A hexagon in the magnetic field B = 0.6

The vertices are (0, 0), (7, 0), (6, 5), (4, 7), (1, 6) and (0, 5). Bound the lowest eigenvalue λ₁ of the continuum (−i∇ − A)², with curl A = B and hard walls.

Bounds, including that on |A|, are rounded outwards (lower ones down, upper ones up). Percentages come from the printed bounds.

The flux is 0.6×39.5/2π = 3.77 quanta. Take A = B(−0.5y + 1.3, 0.5x − 1.8).

corner | A/B | squared
(0, 0) | (1.3, −1.8) | 4.93
(7, 0) | (1.3, 1.7) | 4.58
(6, 5) | (−1.2, 1.2) | 2.88
(4, 7) | (−2.2, 0.2) | 4.88
(1, 6) | (−1.7, −1.3) | 4.58
(0, 5) | (−1.2, −1.8) | 4.68

So |A| ≤ 2.23B, and by the triangle inequality no √λₙ moves faster than 2.23 per unit of B. If the bound so carried for level n exceeds Ritz value n − 1, Lehmann–Goerisch restores tight lower bounds below n. Each step thus spends at least one level. At B = 0, where Lehmann–Goerisch starts the chain from Liu's bound on a higher level, 0.49193 ≤ λ₁ ≤ 0.49195. Each row carries one bound to the next field, checks it against the Ritz value below it, and encloses λ₁ there.

at the old B | new B | carried bound | Ritz | λ₁
λ₂₆ ≥ 10.02 | 0.025 | (√10.02 − 0.05575)² ≥ 9.670 | λ₂₅ ≤ 9.509 | 0.4923 to 0.4924
λ₂₅ ≥ 9.449 | 0.03 | (√9.449 − 0.01115)² ≥ 9.380 | λ₂₄ ≤ 9.257 | 0.4925 to 0.4926
λ₂₄ ≥ 9.173 | 0.045 | (√9.173 − 0.03345)² ≥ 8.971 | λ₂₃ ≤ 8.815 | 0.4932 to 0.4933
λ₂₂ ≥ 8.645 | 0.065 | (√8.645 − 0.0446)² ≥ 8.384 | λ₂₁ ≤ 8.293 | 0.4946 to 0.4947
λ₂₁ ≥ 8.215 | 0.08 | (√8.215 − 0.03345)² ≥ 8.024 | λ₂₀ ≤ 7.957 | 0.4960 to 0.4961
λ₂₀ ≥ 7.882 | 0.105 | (√7.882 − 0.05575)² ≥ 7.572 | λ₁₉ ≤ 7.469 | 0.4989 to 0.4990
λ₁₉ ≥ 7.439 | 0.125 | (√7.439 − 0.0446)² ≥ 7.197 | λ₁₈ ≤ 7.138 | 0.5019 to 0.5020
λ₁₈ ≥ 7.097 | 0.145 | (√7.097 − 0.0446)² ≥ 6.861 | λ₁₇ ≤ 6.806 | 0.5053 to 0.5054
λ₁₇ ≥ 6.766 | 0.175 | (√6.766 − 0.0669)² ≥ 6.422 | λ₁₆ ≤ 6.336 | 0.5114 to 0.5115
λ₁₆ ≥ 6.323 | 0.195 | (√6.323 − 0.0446)² ≥ 6.100 | λ₁₅ ≤ 6.062 | 0.5161 to 0.5162
λ₁₅ ≥ 6.012 | 0.215 | (√6.012 − 0.0446)² ≥ 5.795 | λ₁₄ ≤ 5.763 | 0.5212 to 0.5213
λ₁₄ ≥ 5.722 | 0.24 | (√5.722 − 0.05575)² ≥ 5.458 | λ₁₃ ≤ 5.414 | 0.5284 to 0.5285
λ₁₃ ≥ 5.385 | 0.285 | (√5.385 − 0.10035)² ≥ 4.929 | λ₁₂ ≤ 4.891 | 0.5431 to 0.5432
λ₁₂ ≥ 4.875 | 0.31 | (√4.875 − 0.05575)² ≥ 4.631 | λ₁₁ ≤ 4.558 | 0.5523 to 0.5524
λ₁₁ ≥ 4.553 | 0.335 | (√4.553 − 0.05575)² ≥ 4.318 | λ₁₀ ≤ 4.285 | 0.5622 to 0.5623
λ₁₀ ≥ 4.273 | 0.38 | (√4.273 − 0.10035)² ≥ 3.868 | λ₉ ≤ 3.848 | 0.5818 to 0.5819
λ₉ ≥ 3.812 | 0.425 | (√3.812 − 0.10035)² ≥ 3.430 | λ₈ ≤ 3.399 | 0.6036 to 0.6037
λ₈ ≥ 3.393 | 0.45 | (√3.393 − 0.05575)² ≥ 3.190 | λ₇ ≤ 3.146 | 0.6166 to 0.6167
λ₇ ≥ 3.143 | 0.505 | (√3.143 − 0.12265)² ≥ 2.723 | λ₆ ≤ 2.709 | 0.6474 to 0.6475
λ₆ ≥ 2.690 | 0.565 | (√2.690 − 0.1338)² ≥ 2.269 | λ₅ ≤ 2.225 | 0.6842 to 0.6843
λ₅ ≥ 2.223 | 0.595 | (√2.223 − 0.0669)² ≥ 2.027 | λ₄ ≤ 1.995 | 0.7037 to 0.7039
λ₄ ≥ 1.990 | 0.6 | (√1.990 − 0.01115)² ≥ 1.958 | λ₃ ≤ 1.433 | 0.707133 to 0.707143

After 22 steps with 646 quintic functions (5.1 s), 0.707133 ≤ λ₁ ≤ 0.707143, a width of 0.0046% of the magnetic shift, which is about 0.707143 − 0.49193 = 0.215213. Also 0.9829 ≤ λ₂ ≤ 0.9830 and 1.431 ≤ λ₃ ≤ 1.433. The Landau bound λ₁ ≥ B reaches 85% of λ₁, and the diamagnetic bound, which is the field-free 0.49193, reaches 70%. Uncertified, the field-free state has the position covariance C ≈ [1.28, −0.05; −0.05, 1.34], so its shift B² det C/tr C ≈ 0.235 in the best linear gauge is 1.09 times the true one.